A lower bound worked in full for HCCS, (3e, 3o)

The model geometry is linear, with these bond lengths in Å: C1–S 1.61; C1–C2 1.24; C2–H 1.08. H is the Coulomb Hamiltonian of 3 electrons in the 3 natural orbitals of a ²B₁ CASSCF/cc-pVDZ solution, with 13 inner orbitals (8 a₁, 2 b₁, 3 b₂) kept full.

Orbitals (C2v labels; main atomic weights):
1 (a₁): σ(C2–H); H 1s 40%, C2 2p 38%
2 (b₁): mixed π; S 3p 78%, C2 2p 20%
3 (a₁): σ*(C2–H); H 1s 56%, C2 2s 24%

With E_pq = Σ_σ a†_pσ a_qσ, and leaving out the constant energy of the nuclei and inner orbitals, H = Σ h_pq E_pq + ½ Σ (pq|rs)(E_pq E_rs − δ_qr E_ps). The integrals below, rounded to whole millihartrees (mEh), define this finite model, whose lower bounds say nothing about the continuum. Those not related to them by permutation symmetry are zero.
h₁₁ = −1662, h₂₂ = −818, h₃₃ = −734, h₁₃ = 49
(11|11) = 700, (22|22) = 382, (33|33) = 730, (11|22) = 216, (11|33) = 686, (22|33) = 213
(12|12) = 7, (13|13) = 168, (23|23) = 5
(11|13) = −12, (12|23) = −5, (13|22) = −36, (13|33) = 21

Enclose its lowest doublet energy E by a trial state and a certificate short enough to check.

Energy bounds are rounded outwards (lower ones down, upper ones up), and floors on eigenvalues and the certificate's constant are rounded down. Gaps come from the printed energies.

The determinant Φ with occupations |210⟩ has E₀ = 2h₁₁ + h₂₂ + (11|11) + 2(11|22) − (12|12) = −3017. These orthogonal functions have its spin:
E₃₁²Φ/2, with coupling to Φ (13|13) = 168, lies −2h₁₁ + 2h₃₃ − (11|11) + (33|33) − 2(11|22) + 2(22|33) + (12|12) − (23|23) = 1882 above it
On Φ and these, H − E₀ has the lower triangle [0; 168, 1882]. The coefficients 1, −0.09 give E ≤ −3017 − 14.9958/1.0081 ≤ −3031.87. Full CI, which is numerically exact, gives E ≤ −3031.936, so the correlation energy E₀ − E is 14.936 mEh.

On 3 electrons, H is a sum over pairs of K = (h + h′)/2 + v, where h and h′ act on the pair's two electrons and v is their repulsion. A doublet has on average 1.5 singlet and 1.5 triplet pairs. Each costs at least K's lowest eigenvalue for its spin (the D condition). The normalized pair 11 has 2×(−1662)/2 + 700 = −962.0, and 12 has (−1662 − 818)/2 + 216 ± 7. Here are K's blocks, as rounded lower triangles, each with a floor on its eigenvalues that was proved by exact elimination.
Singlet 11, 13, 22, 33: [−962.0; 17.7, −344.0; 7.0, −7.1, −436.0; 168.0, 64.3, 5.0, −4.0] ≥ −990.8
Singlet 12, 23: [−1017.0; −16.5, −558.0] ≥ −1017.6
Triplet 12, 23: [−1031.0; 6.5, −568.0] ≥ −1031.1
Triplet 13: −680.0
So E ≥ −1.5×1017.6 − 1.5×1031.1 ≥ −3073.1, a gap of 276% of the correlation energy.

Holes give the Q condition. The full shell has the Fock elements F₁₁ = −1662 + 700 + 2×216 − 7 + 2×686 − 168 = 667, F₂₂ = −818 + 382 + 2×216 − 7 + 2×213 − 5 = 410, F₃₃ = −734 + 730 + 2×686 − 168 + 2×213 − 5 = 1621 and F₁₃ = −9, and the energy tr(h + F) = −516. Its 3 holes have −F for h and the same repulsion, and form 1.5 singlet and 1.5 triplet pairs.
Singlet 11, 13, 22, 33: [33.0; −10.6, −290.0; 7.0, −7.1, −28.0; 168.0, 36.1, 5.0, −891.0] ≥ −922.9
Singlet 12, 23: [−315.5; −36.5, −797.5] ≥ −800.3
Triplet 12, 23: [−329.5; 26.5, −807.5] ≥ −809.0
Triplet 13: −626.0
So E ≥ −516 − 1.5×922.9 − 1.5×809.0 ≥ −3113.9, a gap of 549%.

Subtracting squares first does better. Let γ_pq = ⟨E_pq⟩ and Γ_pq,rs = Σ_στ ⟨a†_pσ a†_qτ a_sτ a_rσ⟩ = Γ_qp,sr = Γ_rs,pq in a real state, so that ⟨H⟩ = Σ h_pq γ_pq + ½ Σ (pr|qs) Γ_pq,rs. ‖B‖² is ⟨B†B⟩ summed over any spin components, P†_pq = a†_p↑a†_q↓ + a†_q↑a†_p↓ (one term if p = q), and σ_pq = a†_p σ a_q with Pauli's matrices.
s₁ = ‖P†₁₁ + 0.16P†₁₃ + 0.09P†₃₃‖² = 1.0593 − 1.0256γ₁₁ − 0.0337γ₃₃ − 0.3488γ₁₃ + 0.5Γ₁₁,₁₁ + 0.0256Γ₁₃,₁₃ + 0.0256Γ₁₃,₃₁ + 0.00405Γ₃₃,₃₃ + 0.32Γ₁₁,₁₃ + 0.09Γ₁₁,₃₃ + 0.0288Γ₁₃,₃₃
s₂ = ‖σ₁₃ − 0.09σ₃₁ + 0.01σ₂₂‖² = 0.0243γ₁₁ + 0.0003γ₂₂ + 3γ₃₃ − 2.0162Γ₁₃,₁₃ − 1.0081Γ₁₃,₃₁ − 0.0003Γ₂₂,₂₂ + 0.54Γ₁₁,₃₃ − 0.0364Γ₁₂,₂₃ − 0.0182Γ₁₂,₃₂

In ⟨H⟩ − 104.3s₁ − 273.4s₂, these coefficients change:
constant: −1.0593×104.3 ≥ −110.49
γ₁₁: −1662 + 1.0256×104.3 − 0.0243×273.4 ≈ −1561.67
γ₂₂: −818 − 0.0003×273.4 ≈ −818.08
γ₃₃: −734 + 0.0337×104.3 − 3×273.4 ≈ −1550.69
γ₁₃: 98 + 0.3488×104.3 ≈ 134.38
Γ₁₁,₁₁: 350 − 0.5×104.3 = 297.85
Γ₁₃,₁₃: 686 − 0.0256×104.3 + 2.0162×273.4 ≈ 1234.56
Γ₁₃,₃₁: 168 − 0.0256×104.3 + 1.0081×273.4 ≈ 440.94
Γ₂₂,₂₂: 191 + 0.0003×273.4 ≈ 191.08
Γ₃₃,₃₃: 365 − 0.00405×104.3 ≈ 364.58
Γ₁₁,₁₃: −24 − 0.32×104.3 ≈ −57.38
Γ₁₁,₃₃: 168 − 0.09×104.3 − 0.54×273.4 ≈ 10.98
Γ₁₂,₂₃: −10 + 0.0364×273.4 ≈ −0.05
Γ₁₂,₃₂: −72 + 0.0182×273.4 ≈ −67.02
Γ₁₃,₃₃: 42 − 0.0288×104.3 ≈ 39
Sharing each, unrounded, among its equal moments gives new integrals, and a new K.
Singlet 11, 13, 22, 33: [−965.97; 6.94, 119.32; 7.00, −7.07, −435.92; 10.98, 75.08, 5.00, −821.53] ≥ −966.89
Singlet 12, 23: [−966.88; 0.06, −966.38] ≥ −966.89
Triplet 12, 23: [−980.88; −0.11, −976.38] ≥ −980.89
Triplet 13: at least −762.57
So E ≥ −110.49 − 1.5×966.89 − 1.5×980.89 = −3032.16, a gap of 1.5%, and with the short trial state −3032.16 ≤ E ≤ −3031.87.

What each square buys, with the weights optimized afresh each time:
square | E ≥ with those up to it | E ≥ with all but it
s₁ | −3044.6 | −3073.1
s₂ | −3032.2 | −3044.6

A semidefinite program over all squares of aa, a†a† and a†a (DQG) certifies −3031.954 (a gap of 0.12%, in 0.05 s). Adding T1 and T2′, the sums of two squares of cubic operators whose three-electron terms cancel, gives −3031.937 (exact but for rounding).